XY star of seven spins with a mode that reaches one spin

With Pauli matrices X, Y, Z, and no cut-off on the quanta, whose energy is the unit,
H = h + a†a + gV(a + a†), g = 2,
h = −0.25(X₁X₂ + Y₁Y₂ + X₁X₃ + Y₁Y₃ + X₁X₄ + Y₁Y₄ + X₁X₅ + Y₁Y₅ + X₁X₆ + Y₁Y₆ + X₁X₇ + Y₁Y₇),
V = Z₅.
Enclose the lowest energy E.

Bounds are rounded outwards (lower ones down, upper ones up). Gaps come from the printed numbers.

h has the lowest level −1.732. With |A|² = A†A, dropping |a + gV|² leaves h − 4V² ≥ −5.733, where
V² = 1.
The bound ignores the commutators
C = [h, V] = 0.5i(X₁Y₅ − Y₁X₅),
D = [V, C] = X₁X₅ + Y₁Y₅,
C†C = 0.5 − 0.5Z₁Z₅.

Eigenstates have ⟨[H, Va]⟩ = ⟨(C − V)a − gV²⟩ = 0. Adding cg times this and its adjoint turns the square into |a + g(1 − c)V − gcC|², and leaves h − g²[(1 + c²)V² − c(1 − c)D + c²C†C]. Its lowest level, a lower bound on E for any c, is at least −5.647 at c = 0.02, −5.610 at 0.03, −5.548 at 0.05, −5.641 at 0.1 and −5.888 at 0.15 (near the best of eleven values tried, 70 ms in all). For c = 0.05 the operator is
h − 4.01V² + 0.19D − 0.01C†C = −4.015 − 0.25(X₁X₂ + Y₁Y₂ + X₁X₃ + Y₁Y₃ + X₁X₄ + Y₁Y₄ + X₁X₆ + Y₁Y₆ + X₁X₇ + Y₁Y₇) − 0.06(X₁X₅ + Y₁Y₅) + 0.005Z₁Z₅.

The adiabatic bound works with the coordinate q = (a + a†)/2 instead. The zero-point energy of an oscillator of frequency κ gives a†a ≥ (1 − κ²)q² − (1 − κ)/2, and what is left can be minimized at each q. The lowest level of h + 4qV is concave in q, so it lies above its chords, and its slope is at most 4 in size. At q = 0, ±0.4, …, ±2.4 it is at least −1.733, −3.13, −4.717, −6.312, −7.909, −9.508, −11.107. With κ = 0.05 the worst piece is −1.513 − 3.9975q + 0.9975q² − 0.475, at q ≈ 2.004, so E ≥ −5.994. A finer and wider grid gives −5.993 at κ = 0.05, and a coherent state at q = 2 gives E ≤ −5.507.

Ritz gives −3.116 with 1 quantum, −3.958 with 2, −4.881 with 4, −5.446 with 8 and −5.507637 with 16. From below, E ≥ x if every 128×128 pivot Fₙ = h + n − x − (n + 1)g²VFₙ₊₁⁻¹V is positive, where a completed square shows Fₙ ≥ n/2 for large n. With that and Ritz at 37 quanta, E is in [−5.5076491, −5.5076490] (0.5 s). Relative to the shift from h's level (≈ 3.78) the gaps are 6.0% (square), 1.1% (commutator) and 13% (adiabatic).

uncertified means | h | D | C†C
lowest level at c = 0 | −1.73 | 1.15 | 0.58
at c = 0.05 | −1.70 | 0.86 | 0.52
Ritz state, with ⟨a†a⟩ ≈ 4.0 | −1.51 | 0.06 | 0.50

As g varies, with the lower bounds on the left:
g | square | commutator (c) | adiabatic (κ) | E | coherent state
0.5 | −1.983 | −1.953 (0.2) | −2.140 (0.55) | [−1.907, −1.906] | −1.824
1 | −2.733 | −2.621 (0.2) | −2.965 (0.25) | [−2.542, −2.541] | −2.524
1.5 | −3.983 | −3.806 (0.1) | −4.235 (0.1) | [−3.764, −3.763] | −3.762
2 | −5.733 | −5.548 (0.05) | −5.993 (0.05) | [−5.508, −5.507] | −5.507
3 | −10.733 | −10.514 (0.03) | −11.001 (0.05) | [−10.504, −10.503] | −10.503
4 | −17.733 | −17.545 (0.02) | −18.002 (0) | [−17.502, −17.501] | −17.501